Heat-bath dynamics of the paths of a 3-state Markov chain

A doubly infinite sequence of the letters a, b, c is a stationary Markov chain, whose transition matrix is [[3,1,2], [3,3,0], [1,2,3]]/6. At rate 1 each site is redrawn given all the others. Bound the generator's gap Δ in equilibrium.

All bounds are rounded outwards (lower ones down, upper ones up). The percentage width comes from the printed bounds, as does the percentage after “at least”, which is rounded down.

Minus the generator is H = Σhᵢ, with projectors hᵢ = 1 − (conditional average over site i). In each context, with a dot for that site, the odds of a:b:c are
9:3:2 in a·a
3:3:4 in a·b
1:0:1 in a·c
1:1:0 in b·a
1:3:0 in b·b
1:2:1 in c·a
1:6:6 in c·b
2:0:9 in c·c
Elsewhere its value is forced.
The moves connect all fillings of 2 or more sites, so only constants are invariant.

Path coupling gives Δ ≥ κ if a one-site difference between two copies always heals faster, by κ, than it spreads. The same update rule extends to forbidden configurations, so the copies may pass through those. The difference heals at rate 1, and spreads at the total variation by which it shifts a neighbour's law. When the site beyond is a, b, c, that is:
difference | left | right | worst total
a/b | 12/35, 1/4, 11/52 | 2/7, 9/20, 1/2 | 59/70
a/c | 5/14, 1/2, 25/44 | 11/28, 29/130, 7/22 | 74/77
b/c | 3/10, 3/4, 6/13 | 1/4, 6/13, 9/11 | 69/44
So κ = 1 − 69/44 = −25/44, which fails.

On 2 free sites (in parentheses) between fixed ones, the slowest blocks of H are
a(aa,ac,ba,ca,cc)c: [[132,−77,−33,−22,0], [−77,154,0,0,−77], [−99,0,121,−22,0], [−99,0,−33,258,−126], [0,−77,0,−28,105]]/154, characteristic polynomial x(x − 1)(x − 2)(77x² − 154x + 60), eigenvalues 0, (77 − √1309)/77, 1, (77 + √1309)/77, 2
b(aa,ab,ac,ba,bb)b: [[24,−6,−8,−10,0], [−6,29,−8,0,−15], [−6,−6,12,0,0], [−10,0,0,25,−15], [0,−5,0,−5,10]]/20, characteristic polynomial x(x − 1)(x − 2)(16x² − 32x + 11), eigenvalues 0, (4 − √5)/4, 1, (4 + √5)/4, 2
b(aa,ac,ba)c: [[2,−1,−1], [−1,1,0], [−1,0,1]]/2, eigenvalues 0, 1/2, 3/2
c(aa,ac,ba,ca,cc)c: [[55,−22,−22,−11,0], [−22,58,0,0,−36], [−11,0,22,−11,0], [−11,0,−22,69,−36], [0,−8,0,−8,16]]/44, characteristic polynomial x(x − 1)(x − 2)(968x² − 1936x + 551), eigenvalues 0, (44 − √834)/44, 1, (44 + √834)/44, 2

A short certificate, checked exactly, is M = {h₁,h₂} + ΣᵢΣ_P aᵢ(P) Pᵢ ≥ 0, where h = ΣP, with one projector P for each context:
context | a₁, a₂ | 1 − Σa
a·a | 0.43, 0.46 | 0.11
a·b | 0.26, 0.63 | 0.11
a·c | 0.15, 0.74 | 0.11
b·a | 0.35, 0.54 | 0.11
b·b | 0.8, 0.09 | 0.11
c·a | 0.74, 0.15 | 0.11
c·b | 0.58, 0.31 | 0.11
c·c | 0.1, 0.79 | 0.11
The anticommutators have total weight 1 at distance 1, as in H², and farther terms commute and have products ≥ 0. So the translates of M add up to at most H² − 0.11H, and Δ ≥ 0.11.

The transfer matrix on a, b, c is [[3,1,2], [3,3,0], [1,2,3]]/6. From (x − 1)(18x² − 9x + 2) = 0 its top eigenvalue is 1, with left vector (9, 7, 6) and right (1, 1, 1). So P(aa) = 9/44, P(ab) = 3/44, P(ac) = 3/22, P(ba) = 7/44, P(bb) = 7/44, P(ca) = 1/22, P(cb) = 1/11, P(cc) = 3/22.

Upper bounds. A test function Σₓe^(ikx)uₓ gives Δ ≤ f/S, its Dirichlet form over its variance, per site. Below, [w] is 1 where the string w occurs and 0 elsewhere. For u = [b] − [c] at k = 0, f sums probability × rate × |change|² over one direction of each move that contributes: a(b→a)a 3/88 × 9/14 × 1; a(b→a)b 3/88 × 3/10 × 1; a(c→a)a 1/44 × 9/14 × 1; a(c→a)b 1/22 × 3/10 × 1; a(c→a)c 3/44 × 1/2 × 1; a(c→b)a 1/44 × 3/14 × 4; a(c→b)b 1/22 × 3/10 × 4; b(b→a)a 7/88 × 1/2 × 1; b(b→a)b 7/88 × 1/4 × 1; c(b→a)a 1/22 × 1/4 × 1; c(b→a)b 1/22 × 1/13 × 1; c(c→a)a 1/44 × 1/4 × 1; c(c→a)b 1/22 × 1/13 × 1; c(c→a)c 3/44 × 2/11 × 1; c(c→b)a 1/44 × 1/2 × 4; c(c→b)b 1/22 × 6/13 × 4. S is the Fourier sum of the covariances at all distances. The best few distinct bounds from each length of string, with k the best multiple of π/2 or π/3 for each u:
u | mean | covariance at distance 0, 1, … | k | S | f | Δ ≤
[b] | 7/22 | 105/484, 7/121, 7/1452 | 0 | 1743/5324 | 0.1575 | 0.482
[c] | 3/11 | 24/121, 15/242, 13/1452 | 0 | 438/1331 | 0.1348 | 0.410
[a] − [c] | 3/22 | 321/484, 17/121, −5/1452 | 0 | 4695/5324 | 0.493 | 0.560
[b] − [c] | 1/22 | 285/484, 49/242, 13/363 | 0 | 5523/5324 | 0.394 | 0.380
[bb] | 7/44 | 259/1936, 105/1936, 7/484 | 0 | 0.2699 | 959/5720 | 0.622
[cc] | 3/22 | 57/484, 6/121, 15/968 | 0 | 1329/5324 | 0.1252 | 0.502
[bbb] | 7/88 | 567/7744, 259/7744, 105/7744 | 0 | 0.1741 | 0.1335 | 0.767
[ccc] | 3/44 | 123/1936, 57/1936, 3/242 | 0 | 0.1554 | 0.09359 | 0.603
Optimizing u on 2, 3, 4, 5, 6 sites (5, 13, 34, 89, 233 parameters, 0.5 s) gives Δ ≤ 0.337, 0.3266, 0.3256, 0.3255, 0.3254 at k = 5π/24.

Lower bounds. Let εₘ be the least nonzero level of m consecutive terms with the worst fixed boundary. Terms more than 1 apart commute, so their products are ≥ 0, and ‖h‖ ≤ 1. Squaring the block and adding its translates, as Knabe did, then gives Δ ≥ (mεₘ − 1)/(m − 1). Gosset and Mozgunov's weights j(m + 1 − j) on the terms give (28/27)(ε₆ − 3/28) at m = 6. More flexibly, a semidefinite program makes Σᵢⱼhᵢhⱼ/(m − |i − j|) − γΣhᵢ/m + Y⊗1 − 1⊗Y ≥ 0 on the block, where Y acts on the excited states of m − 1 terms, within each class of strings that they connect. Over all translates Y cancels and only distant products are missing, so H² ≥ γH and Δ ≥ γ.
m | largest matrix | εₘ ≥ | that boundary | Knabe | Gosset–Mozgunov | unknowns in Y | γ | seconds
2 | 8 | 0.3436 | c…c | none | none | 16 | 0.172 | 0.05
3 | 21 | 0.2995 | c…c | none | none | 155 | 0.303 | 0.1
4 | 55 | 0.2997 | c…c | 0.0662 | 0.118 | 1180 | 0.3206 | 1
5 | 144 | 0.3064 | c…c | 0.133 | 0.178 | 8394 | 0.3242 | 95
6 | 377 | 0.3106 | c…c | 0.172 | 0.210 | – | not run | 0.4

What mattered at m = 4. Each version of that inequality is limited by a worst block state (uncertified), whose products at distance 0, 1, … add up to about the best γ, in units of its energy. With Y = 0 it has 8, 29, 43, 20% of its energy on successive terms, whereas Y forces equal shares.
version | % of its energy in the leading contexts | products by distance | γ
Y = 0 | c·a: 30, a·c: 25, c·c: 25, a·a: 8, the rest: 12 | 1.0000, −0.9527, 0.0346, 0.0017 | 0.0835
no products beyond distance 1 | c·a: 36, c·c: 34, a·c: 18, a·a: 6, the rest: 6 | 1.000, −0.799 | 0.201
full | c·a: 16, a·b: 15, a·c: 15, c·b: 14, the rest: 40 | 1.000, −0.711, 0.029, 0.003 | 0.3206

So 0.3242 ≤ Δ ≤ 0.3254, a width of 0.37% of the upper bound. The level ε₆ ≤ 0.3107, with 1, 4, 15, 29, 35, 16% of its energy on successive terms, lies at least 4.1% below Δ: the ends put it inside the bulk gap.